Building the Kantorovich potential of three electrons on 11 sites of a honeycomb lattice

A finite lattice model has three electrons, at most one per site. Along two unit vectors at 60°, the sites are A (1,0), B (1,1), C (2,1), D (2,2), E (3,2), F (0,3), G (1,3), H (1,4), J (2,4), K (0,5), L (2,5):

  A
   B C
      D E
   F G
      H J
     K   L

The softened Coulomb pair energy 300/√(r² + 4) is rounded to w = 134, 113, 106, 90, 83, 75, 73, 67, 60, 51 at squared distances r² = 1, 3, 4, 7, 9, 12, 13, 16, 21, 31. The mean occupations are ρ = A 0.1, B 0.1, C 0.1, D 0.1, E 0.1, F 0.8, G 0.3, H 0.2, J 0.3, K 0.1, L 0.8. A plan is a mixture of configurations (lists of occupied sites) with these means, and V is the least mean repulsion of any plan. No quantum state with these occupations has less.

The pair energies are
    B   C   D   E   F   G   H   J   K   L
A 134 113  90  75  90  83  67  60  60  51
B     134 113  90 113 106  83  73  73  60
C         134 113 106 113  90  83  75  67
D             134 113 134 113 106  90  83
E                  90 113 106 113  83  90
F                     134 113  90 106  75
G                         134 113 113  90
H                             134 134 113
J                                 113 134
K                                     106

Given any potential u on the sites, call a configuration's repulsion minus its sum of u its net energy. If c is the lowest of the 165 net energies, averaging gives V ≥ c + Σ u_i ρ_i. Start from the Hartree potential Σ_{j≠i} w_ij ρ_j, rounded: u = A 216, B 263, C 272, D 308, E 283, F 212, G 306, H 321, J 295, K 302, L 196. The lowest is BEK, with c = 246 − 263 − 283 − 302 = −602, so V ≥ −602 + 735.3 = 133.3.

If every lowest configuration has at most k electrons in a set S, but ρ(S) > k, raising u on S by δ gains δ(ρ(S) − k), until a fuller configuration ties. Each step scans many sets for an S with a large gain. It lists the configurations that are lowest, then one that ties with them soonest and its present net energy. A site written twice counts double, and is raised by 2δ.
1. S = FL has ρ = 1.6 but gets none from BEK. DKL has 1 there, at 279 − 308 − 302 − 196 = −527, so δ = 75. Now u = (216, 263, 272, 308, 283, 287, 306, 321, 295, 302, 271), c = −602, V ≥ 253.3.
2. S = AFGHJKL has ρ = 2.6 but gets at most 2 from BEK, DKL. AJK has 3 there, at 233 − 216 − 295 − 302 = −580, so δ = 22. Now u = (238, 263, 272, 308, 283, 309, 328, 343, 317, 324, 293), c = −646, V ≥ 266.5.
3. S = ABCEFGJL has ρ = 2.6 but gets at most 2 from AJK, DKL. AGL has 3 there, at 224 − 238 − 328 − 293 = −635, so δ = 11. Now u = (249, 274, 283, 308, 294, 320, 339, 343, 328, 324, 304), c = −668, V ≥ 273.1.
4. S = CDEFGJ has ρ = 1.7 but gets 1 from AGL, AJK. CJK has 2 there, at 271 − 283 − 328 − 324 = −664, so δ = 4. Now u = (249, 274, 287, 312, 298, 324, 343, 343, 332, 324, 304), c = −672, V ≥ 275.9.
5. S = JL has ρ = 1.1 but gets 1 from AGL, AJK, CJK, FGL. FJL has 2 there, at 299 − 324 − 332 − 304 = −661, so δ = 11. Now u = (249, 274, 287, 312, 298, 324, 343, 343, 343, 324, 315), c = −683, V ≥ 277.
6. S = ABCDFH has ρ = 1.4 but gets 1 from AGL, AJK, CJK, FGL, FJL. FHL has 2 there, at 301 − 324 − 343 − 315 = −681, so δ = 2. Now u = (251, 276, 289, 314, 298, 326, 343, 345, 343, 324, 315), c = −685, V ≥ 277.8.
7. S = ABCDEFGHJ has ρ = 2.1 but gets 2 from AGL, AJK, CJK, FGL, FHL, FJL. AGJ has 3 there, at 256 − 251 − 343 − 343 = −681, so δ = 4. Now u = (255, 280, 293, 318, 302, 330, 347, 349, 347, 324, 315), c = −693, V ≥ 278.2.
8. S = BDE has ρ = 0.3 but gets none from AGJ, AGL, AJK, CJK, FGL, FHL, FJL. BJK has 1 there, at 259 − 280 − 347 − 324 = −692, so δ = 1. Now u = (255, 281, 293, 319, 303, 330, 347, 349, 347, 324, 315), c = −693, V ≥ 278.5.
9. S = ABCF has ρ = 1.1 but gets 1 from AGJ, AGL, AJK, BJK, CJK, DFL, EFL, FGL, FHL, FJL. AFJ has 2 there, at 240 − 255 − 330 − 347 = −692, so δ = 1. Now u = (256, 282, 294, 319, 303, 331, 347, 349, 347, 324, 315), c = −694, V ≥ 278.6.
10. S = ABBCCFL has ρ = 2.1 but gets at most 2 from AFJ, AGJ, AGL, AJK, BJK, CJK, DFL, EFL, FGL, FHL, FJL. CFJ has 3 there, at 279 − 294 − 331 − 347 = −693, so δ = 1. Now u = (257, 284, 296, 319, 303, 332, 347, 349, 347, 324, 316), c = −696, V ≥ 278.7.

The lowest configurations can now be mixed into ρ, and such a plan attains the bound:
probability | configuration | repulsion | sum of u
0.2 | FGL | 134 + 75 + 90 = 299 | 995
0.2 | FHL | 113 + 75 + 113 = 301 | 997
0.1 | AGL | 83 + 51 + 90 = 224 | 920
0.1 | BJK | 73 + 73 + 113 = 259 | 955
0.1 | CFJ | 106 + 83 + 90 = 279 | 975
0.1 | DFL | 113 + 83 + 75 = 271 | 967
0.1 | EFL | 90 + 90 + 75 = 255 | 951
0.1 | FJL | 90 + 75 + 134 = 299 | 995
Hence V = 0.2·299 + 0.2·301 + 0.1·224 + 0.1·259 + 0.1·279 + 0.1·271 + 0.1·255 + 0.1·299 = 278.7, which is 88.5 below the mean field, Σ_{i<j} w_ij ρ_i ρ_j = 367.2. Relative to that 88.5, the gap was 164% initially, 14% after step 2, 1.9% after step 5, 0.23% after step 8 and 0.11% after step 9.

An error in the potential leaves the bound valid, at this price:
change | a lowest configuration | change in c | change in Σ u_i ρ_i | loss
u_F + 5 | AFJ | −5 | 4 | 1
u_F − 5 | AGL | 0 | −4 | 4
u_G + 5 | AGL | −5 | 1.5 | 3.5
u_G − 5 | AFJ | 0 | −1.5 | 1.5
u_H + 5 | FHL | −5 | 1 | 4
u_H − 5 | AFJ | 0 | −1 | 1
u_B + 5 | BJK | −5 | 0.5 | 4.5
u_B − 5 | AFJ | 0 | −0.5 | 0.5